Bounds on the charge gap of a complete bipartite graph of 2 and 4 sites in the Hubbard model

The six sites have one orbital each, and the eight bonds are 2–3, 1–3, 1–4, 1–5, 1–6, 2–4, 2–5 and 2–6. The Hamiltonian is H = −t Σ hᵢⱼ + Σ εᵢnᵢ + U Σ nᵢ↑nᵢ↓, where hᵢⱼ = Σσ (c†ᵢσ cⱼσ + h.c.) hops along a bond. Here t = 1 and U = 12, so energies are in units of t. The site energy εᵢ is −2 on sites 3, 4, 5 and 6, and 0 elsewhere.

E(N) is the lowest energy of this finite lattice model with N electrons and any spin. We bound Δ = E(7) + E(5) − 2E(6).

Bounds are rounded outwards (lower ones down, upper ones up, after a tiny safety margin that can shift even round values). Differences and percentages come from the printed numbers.

The one-electron levels are −4, −2 (three times), 0 and 2, so six free electrons leave an open shell, with four in the three orbitals at −2.

energy | N = 5 | N = 6 | N = 7 | second difference
free electrons | −14.000 | −16.000 | −18.000 | 0.000
least interaction energy | 0 | 0 | 12 | 12
best determinant found (upper bounds) | −9.999 | −9.317 | 0.001 | 8.636
Lanczos vector (upper bounds) | −10.455 | −9.577 | −0.505 | 8.194

The Lanczos vectors have spins 3/2, 1 and 1/2. To prove Δ > 0, lower bounds on E(5) and E(7) must add up to more than 2×(−9.577) = −19.154. For each N we minimize ⟨H⟩ over moments for which ⟨A†B⟩ is a positive semidefinite matrix and ⟨A†(Σnᵢ − N)⟩ = 0, averaging over the 48 permutations of the sites that preserve H, and verify the dual solution in interval arithmetic. For N = 5 and 7 every multiplet has a member with total Sᶻ = ½, so that is fixed too. At odd N, operators that lead to an impossible sector are set to annihilate the state. Rung 0 draws A and B from 1, cᵢσ, nᵢ, nᵢ↑nᵢ↓, cᵢ↑cᵢ↓ and the spins Sᵢ, and each later rung adds a family, all together with adjoints, spin-rotated images and i ↔ j.

rung | added | most moments | seconds | E(5) ≥ | E(6) ≥ | E(7) ≥ | Δ ≥ | Δ ≤
0 | – | 39 | 0.1 | −13.657 | −13.657 | −3.657 | 1.840 | 16.354
1 | nᵢ↓cᵢ↑ on the 6 sites | 53 | 0.3 | −11.651 | −10.290 | −1.579 | 5.924 | 9.620
2 | Sᶻᵢcⱼ↑ + S⁻ᵢcⱼ↓ on the 8 bonds | 89 | 0.2 | −10.946 | −9.814 | −0.968 | 7.240 | 8.668
3 | Sᶻᵢcₖ↑ + S⁻ᵢcₖ↓ on the 7 pairs i, k two bonds apart | 120 | 0.3 | −10.681 | −9.586 | −0.663 | 7.810 | 8.212
4 | c†ᵢσ cⱼσ′ and cᵢσ cⱼσ′ on the 8 bonds | 144 | 0.5 | −10.665 | −9.586 | −0.655 | 7.834 | 8.212
5 | Sᶻᵢ(nⱼ↓ − ½)cⱼ↑ + S⁻ᵢ(nⱼ↑ − ½)cⱼ↓ on the 8 bonds | 188 | 0.8 | −10.526 | −9.583 | −0.575 | 8.053 | 8.206
6 | S⁺ᵢcⱼ↓ on the 8 bonds | 228 | 1.2 | −10.514 | −9.583 | −0.557 | 8.083 | 8.206
7 | nᵢcⱼ↑ on the 8 bonds | 284 | 1.9 | −10.488 | −9.582 | −0.534 | 8.132 | 8.204
8 | the spin-½ parts of c†cc, one factor per site, on the 16 connected triples | 450 | 9.3 | −10.459 | −9.579 | −0.511 | 8.184 | 8.198

Rung 0 is the first to prove Δ > 0. By the last, six electrons are favoured over both 5 and 7 for every chemical potential between −9.577 + 10.459 = 0.882 and −0.511 + 9.577 = 9.066. Rung 3 shows that the determinants' 8.636 is too high. The last brackets on the three energies are 0.004, 0.002 and 0.006 wide, which makes that on Δ 0.014 wide, or 0.17% of the trial states' |Δ|.

Rung 8 gives these bounds when it is told less about the sector.

rung 8 with | E(5) ≥ | E(6) ≥ | E(7) ≥ | Δ ≥ | Δ ≤
no condition on Sᶻ | −10.460 | −9.579 | −0.515 | 8.179 | 8.198
only ⟨Σnᵢ⟩ = N | −10.463 | −9.580 | −0.517 | 8.174 | 8.200

These are some of the last rung's uncertified moments, with the symmetry-averaged trial states' in brackets.

moment | N = 5 | N = 6 | N = 7
⟨n₁⟩ | 0.590 (0.588) | 0.984 (0.984) | 1.103 (1.099)
⟨n₃⟩ | 0.955 (0.956) | 1.008 (1.008) | 1.198 (1.201)
Σ⟨nᵢ↑nᵢ↓⟩ | 0.082 (0.083) | 0.118 (0.117) | 1.067 (1.070)

Around other electron numbers, rung 8 gives:

N | E(N) ≥ | E(N) ≤ | Δ ≥ | trial Δ | Δ ≤
2 | −7.348 | −7.347 | – | – | –
3 | −8.986 | −8.985 | −0.054 | −0.052 | −0.050
4 | −10.676 | −10.675 | 1.905 | 1.910 | 1.912
5 | −10.459 | −10.455 | 0.655 | 0.658 | 0.666
6 | −9.579 | −9.577 | 8.184 | 8.194 | 8.198
7 | −0.511 | −0.505 | 0.633 | 0.666 | 0.678
8 | 9.202 | 9.233 | −0.043 | −0.036 | 0.026
9 | 18.934 | 18.935 | 0.274 | 0.306 | 0.308
10 | 28.942 | 28.943 | – | – | –